Freezing one spin at a time: a lower bound for a 14-site piece of the square lattice in the Hubbard model

The sites, with one orbital each, lie on a square grid:

         1   2   3
     4   5   6   7
     8       9  10
11  12  13  14

The 17 nearest-neighbour bonds are 1–2–3, 4–5–6–7, 9–10, 11–12–13–14, 1–5, 2–6, 3–7, 4–8, 6–9, 7–10, 8–12 and 9–14. The Hamiltonian is H = −t Σ hᵢⱼ + Σ εᵢnᵢ + U Σ nᵢ↑nᵢ↓, where hᵢⱼ = Σσ (c†ᵢσ cⱼσ + h.c.) hops along a bond. Here t = 1 and U = 6, so energies are in units of t. The site energy εᵢ is 2 on site 6, and 0 elsewhere.

We bound E₀, the lowest energy of this finite lattice model with 12 electrons, from below using only 14×14 matrices.

Bounds are rounded outwards (lower ones down, upper ones up), unless marked “about”. Gaps and percentages come from the printed numbers.

The one-electron levels are −2.432, −1.942, −1.732, −1.159, −1, −0.346, 0, 0.298, 0.824, 1, 1.221, 1.732, 1.975 and 3.562, so 12 free electrons close a shell below a gap of 0.346. Minimizing the one-body part and the interaction separately gives about −17.22. From above, the best determinant found, which breaks spin symmetry with |n↑ − n↓| up to 0.88, gives −6.353 and a matrix-product state of bond dimension 200 gives E₀ ≤ −8.245, a correlation energy of 1.892.

Every multiplet has a state with six electrons of each spin. Write H = H↑ + H↓, where H↑ has the up spins' one-body terms and half of the interaction. The down electrons don't move in H↑ (a Falicov–Kimball model), so its minimum is found by freezing them on six sites, raising those by 3, and filling the lowest six levels. H↓ has the same minimum. There are 3,003 patterns, in 1,539 symmetry classes, and all were bounded in interval arithmetic in 0.1 s. These are the lowest eight and the highest two. A bond is cut if just one of its ends holds a frozen electron.

frozen on | equivalent patterns | bonds cut | moving electrons there | energy ≥
{1, 3, 4, 6, 10, 11} | 2 | 13 | 0.51 | −5.3117
{1, 4, 6, 10, 11, 14} | 1 | 13 | 0.50 | −5.2892
{1, 3, 4, 6, 11, 14} | 2 | 13 | 0.50 | −5.2657
{1, 3, 4, 6, 8, 11} | 2 | 11 | 0.47 | −5.2576
{1, 4, 6, 8, 11, 13} | 2 | 11 | 0.47 | −5.2422
{1, 3, 6, 10, 11, 12} | 1 | 12 | 0.49 | −5.2288
{1, 4, 6, 8, 10, 11} | 2 | 11 | 0.48 | −5.2285
{1, 3, 5, 6, 10, 11} | 2 | 10 | 0.47 | −5.1983
{4, 5, 8, 11, 12, 13} | 2 | 3 | 0.36 | −3.4659
{4, 5, 8, 9, 13, 14} | 1 | 6 | 0.54 | −3.4467

With {1, 3, 4, 6, 10, 11} frozen, the filled levels are −1.875, −1.417, −1.143, −0.532, −0.345 and 0, and the next is 0.691. Before rounding, the filled levels add up to the table's first energy, so E₀ ≥ 2×(−5.3117) = −10.6234. That closes 73% of the distance from −17.22 to the upper bound and leaves 126% of the correlation energy.

Nothing yet makes the frozen and the moving electrons share one density, as the two spins do at Sᶻ = 0 in any multiplet. Adding Σ wᵢ(nᵢ↑ − nᵢ↓) to H↑ and subtracting it from H↓ leaves H unchanged, and keeps the halves mirror images. A moving electron now pays wᵢ and a frozen one −wᵢ. The table gives mean densities per spin and site for the pattern above, each rounded on its own, and tuned values of w, with w₁ = 0.

equivalent sites | frozen | moving | trial state | w
1, 10 | 1 | 0.10 | 0.43 | 0
2, 7 | 0 | 0.86 | 0.42 | 0.12
3 | 1 | 0.10 | 0.44 | 0.05
4, 14 | 1/2 | 0.28 | 0.47 | 0.1
5, 9 | 0 | 0.77 | 0.43 | 0.14
6 | 1 | 0.07 | 0.18 | −0.44
8, 13 | 0 | 0.63 | 0.46 | 0.09
11 | 1 | 0.03 | 0.49 | 0.01
12 | 0 | 0.50 | 0.48 | 0.18

lowest patterns now | bonds cut | filled levels' sum ≥ | Σw over the pattern | energy ≥
{5, 6, 7, 8, 9, 11} | 10 | −4.6331 | 0.06 | −4.6931
{5, 6, 7, 8, 11, 13} | 11 | −4.6829 | 0.01 | −4.6929
{1, 3, 4, 7, 9, 13} | 12 | −4.1915 | 0.5 | −4.6915
{1, 2, 4, 7, 9, 13} | 13 | −4.1215 | 0.57 | −4.6915
{2, 5, 7, 8, 11, 13} | 14 | −4.1198 | 0.57 | −4.6898
{2, 5, 8, 9, 11, 13} | 14 | −4.0994 | 0.59 | −4.6894

So E₀ ≥ 2×(−4.6931) = −9.3862, and the gap shrinks by 52%, to 60% of the correlation energy. For other U and electron numbers N the same steps give:

U | N | a lowest pattern at w = 0 | bonds cut | E₀ ≥ | with tuned w | E₀ ≤ (determinant)
−4 | 12 | {2, 5, 7, 8, 9, 13} | 16 | −33.355 | −33.067 | −30.682
0.5 | 12 | {1, 6, 7, 8, 9, 13} | 12 | −16.159 | −15.983 | −15.881
2 | 12 | {2, 5, 6, 8, 11, 13} | 11 | −13.747 | −13.165 | −11.914
4 | 12 | {1, 3, 4, 6, 10, 11} | 13 | −11.852 | −10.831 | −8.097
8 | 12 | {1, 3, 4, 6, 10, 11} | 13 | −9.765 | −8.469 | −5.431
16 | 12 | {1, 3, 4, 6, 8, 11} | 11 | −8.183 | −6.935 | −4.038
6 | 6 | {3, 6, 11} | 7 | −11.154 | −10.873 | −8.936
6 | 8 | {4, 6, 8, 11} | 7 | −12.624 | −11.911 | −9.058
6 | 10 | {1, 4, 6, 8, 11} | 9 | −12.360 | −11.222 | −8.041
6 | 14 | {1, 3, 4, 6, 10, 12, 14} | 17 | −7.900 | −6.352 | −3.414
6 | 16 | {1, 2, 5, 6, 7, 9, 10, 12} | 7 | 1.908 | 3.539 | 6.850
6 | 18 | {1, 2, 4, 5, 6, 8, 12, 13, 14} | 5 | 12.394 | 13.980 | 17.409